Moment hierarchy for the transverse-field Ising ferromagnet on the three-dimensional Lieb lattice, h = 3

Spins 1/2 with Pauli matrices X, Y, Z sit on the infinite three-dimensional Lieb lattice (a simple cubic lattice with an extra site on every bond). Its 3D cell has four sites (A, B1 to B3), and B1(0,1,0) is B1 shifted by (0,1,0) cells. Each cell's six bonds are equivalent, with J = −1: A–B1, A–B1(0,1,0), A–B2, A–B2(0,0,1), A–B3, A–B3(−1,0,0).
H = Σ J ZᵢZⱼ − h Σ Xᵢ counts each bond once, with h = 3. Bound the ground-state energy per site, e.

Bounds and proved ranges are rounded outwards (lower ends down, upper ends up), and a tiny safety margin can shift even round values. Gaps and percentages come from the printed numbers.

Let z be the mean of ⟨ZZ⟩ over the bonds and x(A), x(B) those of ⟨X⟩ over each letter's sites. Then e = −1.5 z − 0.75 x(A) − 2.25 x(B). Squares give a first bound. Products are symmetrized, so that anticommuting strings cancel, and a string outside H is bounded by ±1.
Call A site 0 and B1, B2, B3, B1(0,1,0), B2(0,0,1), B3(−1,0,0) sites 1 to 6, with T₁ = Z₀Z₁+Z₀Z₂+Z₀Z₃+Z₀Z₄+Z₀Z₅+Z₀Z₆ and T₂ = X₀. For V = −1.12 + 0.08 T₁ + T₂,
  0 ≤ V² = 1.2544 − 0.1792 T₁ − 2.24 T₂ + 0.0064 T₁² + 0.16 T₁T₂ + T₂².
On average T₁ = 6z, T₂ = x(A), T₁² ≤ 36, T₁T₂ = 0 and T₂² = 1, so −1.0752 z − 2.24 x(A) ≥ −2.4848.
Call B1 site 0 and A, A(0,−1,0) sites 1 to 2, with T₁ = Z₀Z₁+Z₀Z₂ and T₂ = X₀. For V = −1.12 + 0.25 T₁ + T₂,
  0 ≤ V² = 1.2544 − 0.56 T₁ − 2.24 T₂ + 0.0625 T₁² + 0.5 T₁T₂ + T₂².
On average T₁ = 2z, T₂ = x(B), T₁² ≤ 4, T₁T₂ = 0 and T₂² = 1, so −1.12 z − 2.24 x(B) ≥ −2.5044.
Multiplying by 0.3348 and 1.004 and adding gives e ≥ −3.34633 + R, with the remainder R = −0.01555 z − 0.00005 x(A) − 0.00104 x(B) (rounded away from zero). Since z ≤ 1, x(A) ≤ 1 and x(B) ≤ 1, R ≥ −0.01664. So e ≥ −3.3630.

Any state bounds e from above. These repeat a unit along the given cell vectors, perhaps with commuting or disjoint gates on top, so that interval arithmetic can evaluate them on the infinite lattice.
optimized unit | repeated by | e ≤
four unentangled spins | (1,0,0) (0,1,0) (0,0,1) | −3.0233
four spins with 6 commuting gates exp(−iθSᶻSᶻ), one a bond, in local axes | (1,0,0) (0,1,0) (0,0,1) | −3.1232
one 16-site cluster | (1,1,−1) (1,0,1) (1,−1,−1) | −3.0849
one 16-site cluster joined by four 4-site gates | (1,1,0) (1,0,−2) (1,−1,0) | −3.1258

The matrix ⟨P†Q⟩ over any list of operators is positive semidefinite in every state. A ground state averaged over symmetries keeps its energy, so entries can be equated under translations and 48 point operations, and many vanish or coincide by spin symmetries and time reversal. Optimizing over the remaining entries, or moments, is a semidefinite program, whose dual certificate is verified in interval arithmetic. Lists are centred on A and B1, with 1 included, and reach is the sum of an operator's sites' distances from the centre, in bonds. For example, with A, B1, B2, B3 as sites 0 to 3, the matrix's real part includes
P \ Q | Z₀ | Z₁ | Z₂ | Z₃ | iY₀
Z₀ | 1 | z | z | z | x(A)
Z₁ | z | 1 | ⟨Z₁Z₂⟩ | ⟨Z₁Z₂⟩ | 0
Z₂ | z | ⟨Z₁Z₂⟩ | 1 | ⟨Z₁Z₂⟩ | 0
Z₃ | z | ⟨Z₁Z₂⟩ | ⟨Z₁Z₂⟩ | 1 | 0
iY₀ | x(A) | 0 | 0 | 0 | 1

rung | operators added (how many at each centre) | moments | e ≥ | relative gap to −3.1258 | uncertified z, x(A), x(B) | seconds
1 | X, Y, Z to reach 1 (21+9); H's own bond strings to reach 1 (6+2) | 17 | −3.1957 | 2.2% | 0.32, 0.83, 0.93 | <0.1
2 | X, Y, Z to reach 3 (129+69); H's own bond strings to reach 7 (72+72) | 211 | −3.1393 | 0.43% | 0.22, 0.88, 0.95 | 0.4
3 | other Pauli strings on bonds to reach 3 (96+96) | 549 | −3.1322 | 0.20% | 0.19, 0.90, 0.96 | 1
4 | products of spins two steps apart to reach 2 (189+99) | 1235 | −3.1318 | 0.19% | 0.19, 0.90, 0.96 | 3
5 | X, Y, Z to reach 6 (531+603); H's own bond strings to reach 9 (150+114) | 3050 | −3.1302 | 0.14% | 0.18, 0.91, 0.97 | 43

Starting from rung 4's −3.1318, each group of operators is either dropped or extended by one shell, and the extensions' gains were used to choose rung 5:
operators | e ≥ if dropped | next reach (how many) | moments | e ≥ if extended
X, Y, Z | −3.1389 | 4 (183+207) | 1613 | −3.1306
H's own bond strings | −3.1318 | 9 (150+114) | 1498 | −3.1317
other Pauli strings on bonds | −3.1335 | 5 (336+176) | 2025 | −3.1315
products of spins two steps apart | −3.1322 | 4 (459+369) | 3008 | −3.1317
Dropping X, Y, Z costs most, 0.0071 or 118% of that rung's gap. Of the extensions that were run, that of X, Y, Z gains most, 0.0012 or 20% of that rung's gap.

Rung 5 raises the −3.3630 worked out above to −3.1302, with a separate certificate that isn't printed. So −3.1302 ≤ e ≤ −3.1258, which is 0.1025 to 0.1069 below the unentangled state's −3.0233. Quantum Monte Carlo on 864 sites at temperature 1/10 gives an uncertified −3.1291 ± 0.0008. Minimizing and maximizing a mean under rung 4 and e ≤ −3.1258 bounds it too.
symmetry-averaged mean | rung 5, uncertified | best trial state | proved range
z | 0.183 | 0.169 | 0.145 to 0.249
x(A) | 0.909 | 0.918 | 0.843 to 0.942
x(B) | 0.966 | 0.971 | 0.940 to 0.979
ZZ on A–A(1,0,0) (2 steps) | 0.059 | not run | 0.004 to 0.208
ZZ on A–B1(1,0,0) (3 steps) | 0.020 | not run | −0.010 to 0.119
ZZ on A–B1(0,−1,0) (3 steps) | 0.019 | not run | −0.034 to 0.130
ZZ on A–A(1,1,0) (4 steps) | 0.018 | not run | not run
ZZ on A–A(2,0,0) (4 steps) | 0.012 | not run | not run

At other values of h, rung 4 and a state with commuting gates, its repeating unit and angles chosen afresh for each row, give these bounds, beside the rung's uncertified means:
h | e ≥ | e ≤ | relative gap | z | x(A) | x(B) | ZZ on A–A(1,0,0)
0 | −1.5001 | −1.4999 | 0.013% | 1.00 | 0.00 | 0.00 | 1.00
1 | −1.7015 | −1.7011 | 0.024% | 0.87 | 0.20 | 0.46 | 0.96
2 | −2.2642 | −2.2530 | 0.50% | 0.54 | 0.55 | 0.79 | 0.65
4 | −4.0960 | −4.0930 | 0.073% | 0.13 | 0.95 | 0.98 | 0.03
5 | −5.0761 | −5.0746 | 0.030% | 0.10 | 0.97 | 0.99 | 0.02
7 | −7.0540 | −7.0534 | 0.0085% | 0.07 | 0.98 | 0.99 | 0.01